O(3) quantum rotors on the chain with third neighbours

Each site of the infinite chain with third neighbours (short bonds join i to i + 1, and long bonds i to i + 3) has a unit vector n with 3 components, whose squared angular momentum L² has levels l(l + 1). A site has 2 short bonds and 2 long bonds.
H = ½ Σ L_i² − 5 Σ_short n_i·n_j − (5/2) Σ_long n_i·n_j.
Bound the ground-state energy per site, e.

Bounds are rounded outwards (lower ones down, upper ones up). Gaps come from the printed bounds.

Write the coupling as −(15/2)n·γn, where the matrix γ has 1/3 on short bonds and 1/6 on long bonds. Then −1 ≤ γ ≤ 1, and dropping L² gives e ≥ −15/2. Next give each bond the share |γ_ij| of its ends' kinetic energy. Its ground state is rotation invariant, and there it is |γ_ij| times the pendulum L² − 15 cos θ, with cos θ = n_i·n_j, which is tridiagonal on the zonal harmonics C_l, since cos θ C_l = ((l + 1)C_(l+1) + l C_(l−1))/(2l + 1). Its off-diagonal entries are negative, so putting any positive numbers in place of the C_l bounds it by the least ratio of a row's value to its C_l. Successive ratios C_l/C_(l−1) = 0.669, 0.457, 0.322, 0.236, 0.214, 1, 1, … give at least −10.05. The shares add up to ½ per site, so e ≥ −5.025.

Completing a square gives L_i² ≥ div F_i − F_i² for any tangent field F_i. For a matrix B = b(γ), let F_i be the part of (Bn)_i tangent to the sphere, and s = n_i·(Bn)_i. Then L_i² ≥ 2(B_ii − s) + s² − (Bn)_i², and s² − 2s ≥ −1. What is left of H is a quadratic form in unit vectors, which its extreme eigenvalue bounds, so
e ≥ tr b − 1/2 − ½ max(b² + 15γ),
with the trace taken per site and the maximum over −1 ≤ γ ≤ 1. Closed walks, with steps u = 1/3 and v = 1/6, give tr γ² = 2u² + 2v² = 5/18, tr γ⁴ = 6u⁴ + 8u³v + 24u²v² + 6v⁴ = 131/648 and tr γ⁶ = 20u⁶ + 60u⁵v + 180u⁴v² + 120u³v³ + 180u²v⁴ + 20v⁶ ≈ 0.167, while tr γ = tr γ³ = tr γ⁵ = 0.
b = 3.02 − 2.48γ has tr b = 3.02 and b² + 15γ = 9.1204 + 0.0208γ + 6.1504γ² ≤ 15.292, so e ≥ −5.126.
b = 3.82 − 2.36γ − 1.18γ² has tr b ≈ 3.49222 and b² + 15γ = 14.5924 − 3.0304γ − 3.4456γ² + 5.5696γ³ + 1.3924γ⁴ ≤ 15.079, so e ≥ −4.548.
b = 3.87 − 1.94γ − 1.04γ² − 0.71γ³ has tr b ≈ 3.58111 and b² + 15γ = 14.9769 − 0.0156γ − 4.286γ² − 1.4602γ³ + 3.8364γ⁴ + 1.4768γ⁵ + 0.5041γ⁶ ≤ 15.033, so e ≥ −4.436.
The spherical model's b = √(15 − 15γ) has tr b ≥ 3.6616 by Gauss quadrature, so e ≥ −4.339, which is the spin-wave energy less 1/2.

From above, independent rotors with |ψ|² = exp(κ cos θ) have ⟨cos θ⟩ = m(κ) = coth κ − 1/κ and energy ¼κm − (15/2)m². At κ = 7.2, m = 0.8611 and e ≤ −4.011. The bound from a Jastrow state, |ψ|² = exp(−0.36 × potential energy), is only −1.392.

The table collects the lower bounds, by the degree of b. Gaps to −4.011 are relative to the best trial state's zero-point energy, −4.011 + 15/2 = 3.489.
method | e ≥ | gap | seconds
single bonds | −5.025 | 29% | –
degree 1 | −5.126 | 32% | 0.006
degree 2 | −4.548 | 15% | 0.007
degree 3 | −4.436 | 12% | 0.008
degree 5 | −4.383 | 11% | 0.02
degree 8 | −4.356 | 9.9% | 0.06
square root | −4.339 | 9.4% | 0.1
So −4.339 ≤ e ≤ −4.011. Second-order perturbation theory gives −(25 + 25/4)/6 ≈ −5.208, below the proved floor. Spin waves give −15/2 + 3.662 ≈ −3.84, above a trial state.

With the coupling scaled, and the better lower bound's gap relative to the size of the upper bound:
factor | e ≥ (bonds) | e ≥ (square root) | e ≤ | state | gap
1/8 | −0.250 | −0.142 | −0.068 | Jastrow | 109%
1/4 | −0.775 | −0.545 | −0.342 | product | 59%
1/2 | −2.076 | −1.661 | −1.401 | product | 19%
2 | −11.39 | −10.33 | −9.90 | product | 4.3%
4 | −24.80 | −23.18 | −22.63 | product | 2.4%
16 | −109.35 | −105.86 | −104.88 | product | 0.93%